A one-dimensional cluster A₂BC with contact forces

The real line holds two bosons A of mass 4, one particle B of mass 5 and one particle C of mass 1. H = Σpᵢ²/2mᵢ + Σgᵢⱼδ(xᵢ − xⱼ) over six pairs (ħ = 1), where g(AA) = −1, g(AB) = −3, g(AC) = −3 and g(BC) = −2. Is A₂BC stable, and where is the bottom E of its spectrum?

Decimal bounds, including those on the margin of stability, are rounded outwards (lower ones down, upper ones up). Percentages come from the printed bounds.

A pair of reduced mass μ has the cusp exp(−κ|x|), with κ = −μg: κ(AA) = 1 × 2 = 2, κ(AB) = 3 × 20/9 = 20/3, κ(AC) = 3 × 4/5 = 12/5 and κ(BC) = 2 × 5/6 = 5/3. So A₂ is bound at −½ × 2 × 1 = −1, AB is bound at −½ × 20/3 × 3 = −10, AC is bound at −½ × 12/5 × 3 = −18/5 and BC is bound at −½ × 5/3 × 2 = −5/3.

Hall–Post: the internal kinetic energy is the sum of the pairs' relative ones with weights (mᵢ + mⱼ)/14, and each weight divides that pair's energy. That gives E ≥ −1/(4/7) − 2 × 10/(9/14) − 2 × (18/5)/(5/14) − (5/3)/(3/7) = −5691/100 = −56.9100.

Barta: E is at least the least Hψ/ψ of any positive ψ. The product ψ of the six cusps cancels every δ, and decays in each gap at the rate a = Σκ of the pairs spanning it. With vᵢ = −∂ᵢ ln ψ/mᵢ, the six orderings up to reflection have
ordering | a | v | Hψ/ψ = −Σ½mv² | probability
AABC | 166/15, 272/15, 97/15 | −83/30, −53/30, 7/3, 97/15 | −6889/450 − 2809/450 − 245/18 − 9409/450 = −12616/225 | 0.1868
AACB | 166/15, 272/15, 15 | −83/30, −53/30, 47/15, 3 | −6889/450 − 2809/450 − 2209/450 − 45/2 = −1224/25 | 0.0806
ABAC | 166/15, 191/15, 97/15 | −83/30, −1/3, 47/30, 97/15 | −6889/450 − 5/18 − 2209/450 − 9409/450 = −9316/225 | 0.2661
ABCA | 166/15, 191/15, 166/15 | −83/30, −1/3, 5/3, 83/30 | −6889/450 − 5/18 − 25/18 − 6889/450 = −7264/225 | 0.1555
ACAB | 166/15, 191/15, 15 | −83/30, −5/3, −17/30, 3 | −6889/450 − 25/18 − 289/450 − 45/2 = −996/25 | 0.1147
BAAC | 15, 191/15, 97/15 | −3, 17/30, 47/30, 97/15 | −45/2 − 289/450 − 2209/450 − 9409/450 = −1224/25 | 0.1963
The least value, in AABC, proves E ≥ −12616/225 ≥ −56.0712. The probabilities go as 1/Πa, and averaging with their unrounded values gives E ≤ −44.6392.

The v need not be a gradient. Squaring ∂ᵢ + mᵢvᵢ proves E ≥ −max Σ½mv² whenever the separation speeds of two neighbours, before and after their exchange, add up to at least −2g: 2 for AA, 6 for AB, 6 for AC and 4 for BC. The optimum rounds to this, with v reversed and negated in mirror images.
ordering | v | Σ½mv²
AABC | −2.54, −1.54, 2.1, 5.75 | 45.20265
AACB | −2.68, −1.68, 2.61, 2.96 | 45.31965
ABAC | −2.99, −0.41, 1.95, 6.21 | 45.1875
ABCA | −3.25, −0.4, 1.6, 3.34 | 45.1162
ACAB | −3.2, −1.83, −0.12, 3.03 | 45.1355
BAAC | −2.89, 0.53, 1.53, 6.16 | 45.09665
In ABAC, for instance, AB has 2.58 + 3.42 = 6 with BAAC, BA has 2.36 + 3.64 = 6 with AABC and AC has 4.26 + 1.74 = 6 with ABCA. Hence E ≥ −45.31965.

For an upper bound, let the rate in a gap depend freely on the two groups that it separates: a = 11.7 for A–ABC, 14.8 for B–A₂C, 6.1 for C–A₂B, 17.5 for A₂–BC and 13.4 for AB–AC.
ordering | probability, rounded to sum to 1 | v | Σ½mv² | contacts Σga
AABC | 0.2012 | −2.925, −1.45, 2.28, 6.1 | 52.92 | −11.7 − 52.5 − 12.2 = −76.4
AACB | 0.0829 | −2.925, −1.45, 2.7, 2.96 | 46.87 | −11.7 − 52.5 − 29.6 = −93.8
ABAC | 0.2628 | −2.925, −0.34, 1.825, 6.1 | 42.67 | −35.1 − 40.2 − 18.3 = −93.6
ABCA | 0.1370 | −2.925, −0.34, 1.7, 2.925 | 35.96 | −35.1 − 26.8 − 35.1 = −97
ACAB | 0.1083 | −2.925, −1.7, −0.35, 2.96 | 40.71 | −35.1 − 40.2 − 44.4 = −119.7
BAAC | 0.2078 | −2.96, 0.35, 1.825, 6.1 | 47.42 | −44.4 − 13.4 − 18.3 = −76.1
The unrounded entries give E ≤ −44.8807, and sums of 3, 8 and 24 such functions, with identical particles told apart and then symmetrized, give −44.9077, −44.9719 and −44.9858 (0.73 s).

Against E ≤ −44.9858, relative gaps are 27% for Hall–Post, 25% for Barta and 0.41% for the unrounded v, whose bound is −45.1690 (10 ms). Uncertified, the optimum's multipliers (and the trial state) give probability 0.257 (0.262) to ABAC, 0.222 (0.209) to AABC and 0.213 (0.206) to BAAC, the trial state's three likeliest orderings, while ⟨δ⟩ is 5.79 (5.97) for AA, 8.23 (8.21) for AB, 4.41 (4.35) for AC and 4.34 (4.31) for BC.

The same bound on the fragments gives thresholds of at least −25.3819 for C + A₂B, at least −18.9123 for A + ABC, −68/5 for AB + AC, at least −11.3169 for B + A₂C and −8/3 for A₂ + BC. So A₂BC is stable, by at least 19.6039, or about 44% of |E|.